From D towards DQG, one inequality at a time: HPCS with C–S at 2.2 Å, (6e, 6o)

The model geometry is planar Cs, with these bond lengths in Å: C–S 1.55; C–P 1.66; P–H 1.40. Angles: S–C–P 180°, H–P–C 94°. From there C–S is set to 2.2 Å, the pieces moving rigidly. H is the Coulomb Hamiltonian of 6 electrons in the 6 natural orbitals of a ¹A′ CASSCF/cc-pVDZ solution, with 16 inner orbitals (13 a′, 3 a″) kept full. This finite model is defined by its integrals in double precision, and its lower bounds say nothing about the continuum.

Orbitals (Cs labels; main atomic weights):
1 (a′): σ(C–S); S 3p 43%, C 2p 33%
2 (a″): π(C–P); P 3p 52%, C 2p 47%
3 (a′): in-plane π(C–S); S 3p 65%, C 2p 33%
4 (a′): in-plane π*(C–S); C 2p 61%, S 3p 34%
5 (a″): π*(C–P); C 2p 52%, P 3p 47%
6 (a′): σ*(C–S); S 3p 56%, C 2p 22%

The determinant Φ with occupations |222000⟩ lies at −776.4847 hartree. E is H's lowest singlet eigenvalue, in millihartree (mEh) from there, and −E will be called the correlation energy. Starting from the D lower bound, how much does each short violated inequality of type Q or G buy?

Energy bounds are rounded outwards (lower ones down, upper ones up). The gaps and percentages that follow come from the printed numbers.

⟨H⟩ is linear in the one- and two-electron density matrices (the moments), so its minimum under conditions that every state obeys is a lower bound, here certified in interval arithmetic. The minimizing moments are called the optimum. With annihilators a, occupations n = a†a and their total N, ⟨B†B⟩ ≥ 0 for any linear combination B of monomials aa (D), a†a† (Q) or a†a (G). The moments are spin-invariant, and obey the sum rules ⟨X(N − 6)⟩ = ⟨XS_z⟩ = 0 for X = 1 or a†a.

Full CI (95 ¹A′ functions) gives a state Ψ with the leading weights |222000⟩ 0.777, |220200⟩ 0.079, |202020⟩ 0.042, |121101⟩ 0.038, |022002⟩ 0.018, |211110⟩ 0.0095 and occupations 1.884, 1.876, 1.751, 0.250, 0.124, 0.115. Ψ proves E ≤ −146.29 and is numerically exact, so a lower bound's gap to that is its own slack. D gives E ≥ −1200.0, a gap of 720% of the correlation energy, and DQG gives E ≥ −159.66 (9.1%, in 0.09 s). Each step below finds a few monomials that expose a violation in the last optimum, imposes the condition on all their combinations (a small block of its matrix), and minimizes again. Progress is given as a share of the way from D to DQG. Moments are uncertified, and those of the D optimum include the occupations 2.315, 2.762, 0.002, 0.001, 0.238, 0.682.

Step 1. The optimum violates G on orbitals 1 [σ(C–S)] and 2 [π(C–P)]. For B = a†₂↑a₁↓, B†B = n₁↓(1−n₂↑) = n₁↓ − n₁↓n₂↑ has the mean 0.053 in Ψ, but −2.284 in that optimum. Then E ≥ −1165.1, up by 34.9, and 3.4% of the way.

Step 2. The optimum violates Q on orbital 1 [σ(C–S)]. For B = a†₁↑a†₁↓, B†B = (1−n₁↑)(1−n₁↓) = 1 − n₁↑ − n₁↓ + n₁↑n₁↓ has the mean 0.031 in Ψ, but −1.047 in that optimum. Then E ≥ −1153.6, up by 11.5, and 4.5% of the way.

Step 3. The optimum violates Q on orbital 3 [in-plane π(C–S)]. For B = a†₃↑a†₃↓, B†B = (1−n₃↑)(1−n₃↓) = 1 − n₃↑ − n₃↓ + n₃↑n₃↓ has the mean 0.098 in Ψ, but −0.693 in that optimum. Then E ≥ −1146.9, up by 6.7, and 5.1% of the way.

Step 4. The optimum violates G on orbitals 1 [σ(C–S)] and 3 [in-plane π(C–S)]. Take B₁ = a†₁↑a₁↓ and B₂ = a†₁↑a₃↓.
rounded mean of | Ψ | after step 3
B₁†B₁ = (1−n₁↑)n₁↓ = n₁↓ − n₁↑n₁↓ | 0.027 | 0.008
B₂†B₂ = (1−n₁↑)n₃↓ = n₃↓ − n₁↑n₃↓ | 0.028 | −0.100
B₁†B₂ = (1 − n₁↑)a†₁↓a₃↓ | 0.001 | 0.508
The last column's −0.100 for B₂ is already impossible, and the cross term makes it worse. For B = B₁ − B₂, ⟨B†B⟩ = 0.008 − 0.100 − 2×0.508 = −1.108, against 0.053 in Ψ. Then E ≥ −1142.8, up by 4.1, and 5.5% of the way.

Step 5. The optimum violates Q on orbitals 1 [σ(C–S)] and 3 [in-plane π(C–S)]. Take B₁ = a†₁↑a†₁↓ and B₂ = a†₃↑a†₃↓.
rounded mean of | Ψ | after step 4
B₁†B₁ = (1−n₁↑)(1−n₁↓) = 1 − n₁↑ − n₁↓ + n₁↑n₁↓ | 0.031 | 0.047
B₂†B₂ = (1−n₃↑)(1−n₃↓) = 1 − n₃↑ − n₃↓ + n₃↑n₃↓ | 0.098 | 0.000
B₁†B₂ = a₁↓a₁↑a†₃↑a†₃↓ = a†₃↑a†₃↓a₁↓a₁↑ | 0.017 | −0.505
In the last column B₂ has a mean square of about zero, which by Cauchy–Schwarz leaves no room for such a cross term. For B = B₁ + B₂, ⟨B†B⟩ = 0.047 + 0.000 − 2×0.505 = −0.963, against 0.163 in Ψ. Then E ≥ −1132.7, up by 10.1, and 6.5% of the way.

Step 6. The optimum violates Q on orbitals 1 [σ(C–S)] and 6 [σ*(C–S)]. For B = a†₁↑a†₆↓, B†B = (1−n₁↑)(1−n₆↓) = 1 − n₁↑ − n₆↓ + n₁↑n₆↓ has the mean 0.021 in Ψ, but −0.371 in that optimum. Then E ≥ −1117.6, up by 15.1, and 7.9% of the way.

Step 7. The optimum violates Q on orbitals 3 [in-plane π(C–S)] and 4 [in-plane π*(C–S)]. Take B₁ = a†₃↑a†₃↓ and B₂ = a†₃↑a†₄↓.
rounded mean of | Ψ | after step 6
B₁†B₁ = (1−n₃↑)(1−n₃↓) = 1 − n₃↑ − n₃↓ + n₃↑n₃↓ | 0.098 | 0.000
B₂†B₂ = (1−n₃↑)(1−n₄↓) = 1 − n₃↑ − n₄↓ + n₃↑n₄↓ | 0.019 | −0.103
B₁†B₂ = −(1 − n₃↑)a†₄↓a₃↓ | −0.012 | −0.459
The last column's −0.103 for B₂ is already impossible, and the cross term makes it worse. For B = B₁ + B₂, ⟨B†B⟩ = 0.000 − 0.103 − 2×0.459 = −1.021, against 0.093 in Ψ. Then E ≥ −1073.4, up by 44.2, and 12% of the way.

Step 8. The optimum violates Q on orbital 2 [π(C–P)]. For B = a†₂↑a†₂↓, B†B = (1−n₂↑)(1−n₂↓) = 1 − n₂↑ − n₂↓ + n₂↑n₂↓ has the mean 0.052 in Ψ, but −0.630 in that optimum. Then E ≥ −1052.9, up by 20.5, and 14% of the way.

Step 9. The optimum violates G on orbitals 1 [σ(C–S)], 3 [in-plane π(C–S)] and 4 [in-plane π*(C–S)]. Take B₁ = a†₁↑a₃↑ and B₂ = a†₄↑a₃↑.
rounded mean of | Ψ | after step 8
B₁†B₁ = (1−n₁↑)n₃↑ = n₃↑ − n₁↑n₃↑ | 0.045 | 0.237
B₂†B₂ = n₃↑(1−n₄↑) = n₃↑ − n₃↑n₄↑ | 0.865 | −0.051
B₁†B₂ = −n₃↑a†₄↑a₁↑ | 0.000 | 0.535
The last column's −0.051 for B₂ is already impossible, and the cross term makes it worse. For B = B₁ − B₂, ⟨B†B⟩ = 0.237 − 0.051 − 2×0.535 = −0.884, against 0.910 in Ψ. Then E ≥ −1042.3, up by 10.6, and 15% of the way.

Step 10. The optimum violates G on orbitals 3 [in-plane π(C–S)] and 4 [in-plane π*(C–S)]. Take B₁ = a†₄↓a₃↓ and B₂ = a†₃↑a₄↑.
rounded mean of | Ψ | after step 9
B₁†B₁ = n₃↓(1−n₄↓) = n₃↓ − n₃↓n₄↓ | 0.865 | 0.107
B₂†B₂ = (1−n₃↑)n₄↑ = n₄↑ − n₃↑n₄↑ | 0.114 | −0.134
B₁†B₂ = a†₃↓a₄↓a†₃↑a₄↑ = a†₃↑a†₃↓a₄↓a₄↑ | −0.277 | −0.517
The last column's −0.134 for B₂ is already impossible, and the cross term makes it worse. For B = B₁ + B₂, ⟨B†B⟩ = 0.107 − 0.134 − 2×0.517 = −1.061, against 0.425 in Ψ. Then E ≥ −1027.3, up by 15.0, and 17% of the way.

Some later steps, taken in the same way:
step | type | the block's lowest eigenvalue | E ≥ | of the way | gap over −E
15 | Q | −0.26 | −954.2 | 24% | 552%
20 | G | −0.32 | −895.0 | 29% | 512%
30 | Q | −0.16 | −821.4 | 36% | 461%
40 | G | −0.22 | −744.9 | 44% | 409%

At step 10, withdrawing the block of step 1, 2, 3, 4, 5, 6, 7, 8, 9 or 10 would cost under 0.1, under 0.1, under 0.1, under 0.1, 9.3, 39.1, 67.8, 46.1, 0.6 or 15.0 mEh. After step 40, the whole matrices still have an eigenvalue of −0.39 in Q and −1.6 in G.